The monomer–dimer gas on the trellis lattice with two types of bond

The infinite trellis lattice has sites A and B in each cell (r₁,r₂). With a bare letter meaning cell 0, the bonds of type 1 are the translates of A–A(1,0), A–B, A–B(−1,0) and B–B(1,0); those of type 2 are the translates of A–B(0,−1). Dimers cover bonds, no two sharing a site, with activity 2z on type 1 and z on type 2, where z = 1/2. Bound the pressure p = lim (ln Z)/N per site.

Bounds are rounded outwards (lower ones down, upper ones up). Gaps and percentages come from the printed numbers.

By Heilmann–Lieb the matching polynomial's roots are real, with squares x ≤ 4×8 = 32, as a path continues along bonds of total weight at most 8. So p is the mean of g(x) = ½ ln(1 + (1/2)x), whose derivatives alternate in sign. By Godsil, ⟨xᵏ⟩ counts closed walks of length 2k on the tree of self-avoiding paths, each outward step weighted by its activity over z.

From any site, the paths of 1, 2, … steps weigh 9, 64, 408, 2528, 15560, and the closed walks of 2, 4, … steps 9, 9² + 4×2×7 + 8 = 145, 9³ + 2×9×64 + 4×2×7² + 8² + 408 = 2745, then 56049 and 1196249.
With two rings of 3 bonds per cell, of total weight 16, the mean first departs from that on the tree of all non-reversing paths at k = 3: 2793 − 6×16/2 = 2745.

For k = 0, 1, …, the moments mₖ = ⟨xᵏ⟩ begin 1, 9, 145, 2745, 56049, 1196249, 26290273, 589993385. The means of (32 − x)xᵏ begin 23, 143, 1895, 31791, 597319, 11989695.

A Gauss, Radau or Lobatto rule replaces the spectrum by a few weighted nodes with the same moments up to order K, fixing none, one or both ends of x's range as nodes. The others are the roots of a polynomial that is orthogonal under the weight which vanishes at those ends. The rule integrates a Hermite interpolant of g, whose remainder has one sign, so rules with a node at 0 give lower bounds and the others upper bounds.
K = 1: Lobatto gives (23/32) g(0) + (9/32) g(32), so p ≥ 0.398.
   Gauss gives g(9), so p ≤ 0.853.
K = 2: Radau gives (64/145) g(0) + (81/145) g(145/9), so p ≥ 0.615.
   Radau gives (529/593) g(143/23) + (64/593) g(32) ≈ 0.6303 + 0.1529, so p ≤ 0.784.
K = 3: Lobatto gives (723/1895) g(0) + 0.5756 g(1895/143) + (115/2681) g(32) ≈ 0 + 0.5847 + 0.0608, so p ≥ 0.645.
   Gauss, from the roots of 2x² − 45x + 115, gives 0.6354 g((45 − √1105)/4) + 0.3646 g((45 + √1105)/4) ≈ 0.2872 + 0.4335, so p ≤ 0.721.
K = 4: Radau, from the roots of 230x² − 6651x + 37005, gives 0.2836 g(0) + 0.4560 g(7.519) + 0.2604 g(21.40) ≈ 0 + 0.3557 + 0.3202, so p ≥ 0.675.
   Radau, from the roots of 1446x² − 28763x + 59693, gives 0.5784 g(2.354) + 0.404660 g(17.5375) + 0.01693 g(32) ≈ 0.2250 + 0.4611 + 0.0240, so p ≤ 0.711.
K = 5: Lobatto, from the roots of 59693x² − 1573292x + 7578239, gives 0.25747 g(0) + 0.43458 g(6.344) + 0.30125 g(20.01) + 0.0066966 g(32) ≈ 0 + 0.3104 + 0.3613 + 0.0095, so p ≥ 0.681.
   Gauss, from the roots of 656x³ − 23246x² + 201759x − 245881, gives 0.46145 g(1.451) + 0.34359 g(11.47) + 0.19496 g(22.52) ≈ 0.126 + 0.328 + 0.244, so p ≤ 0.698.
K = 6: Radau, from the roots of 245881x³ − 10287746x² + 121159614x − 345518381, gives 0.2080 g(0) + 0.367071 g(4.19805) + 0.27350 g(14.405) + 0.15145 g(23.237) ≈ 0 + 0.20759 + 0.28778 + 0.19198, so p ≥ 0.6873.
   Radau, from the roots of 3902311x³ − 128382046x² + 1003264514x − 1053965971, gives 0.42921 g(1.2398) + 0.337390 g(10.108) + 0.230787 g(21.551) + 0.00261713 g(32) ≈ 0.1035 + 0.3038 + 0.2846 + 0.0037, so p ≤ 0.6956.

Gaps are relative to the last row's midpoint, p ≈ 0.691, and some odd K are skipped.
K | p ≥ | p ≤ | gap/p
6 | 0.6873 | 0.6956 | 1.2%
7 | 0.6884 | 0.6927 | 0.62%
8 | 0.6899 | 0.6921 | 0.32%
10 | 0.69063 | 0.69122 | 0.085%
12 | 0.69081 | 0.69098 | 0.025%
These rules and 12 exact moments took 0.6 s. The Mayer series begins 9/4 − 145/16 + 915/16 − 56049/128 ≈ −387.5, with growing terms. Over a range of z, K = 8 gives:
z | p ≥ | p ≤
1/8 | 0.321476 | 0.321497
1/4 | 0.48628 | 0.48658
1/2 | 0.6899 | 0.6921
1 | 0.9254 | 0.9345
2 | 1.183 | 1.210
5 | 1.545 | 1.612

The covered share of the sites is ρ = ⟨zx/(1 + zx)⟩. Its derivatives in x alternate too, and the rules without the top node are Padé approximants. These are the first few.
ρ ≤ 9z/(1 + 9z) ≤ 0.8182
ρ ≥ 81z/(9 + 145z) ≥ 0.4969
ρ ≤ (18z + 115z²)/(2 + 45z + 115z²) ≤ 0.7090
ρ ≥ (2070z + 26509z²)/(230 + 6651z + 37005z²) ≥ 0.5982
ρ ≤ (5904z + 114094z² + 245881z³)/(656 + 23246z + 201759z² + 245881z³) ≤ 0.6657
K = 12 gives 0.6417 ≤ ρ ≤ 0.6430. The Bethe approximation, which ignores rings, gives p ≈ 0.6947, and that lies 0.54% of p above the upper bound.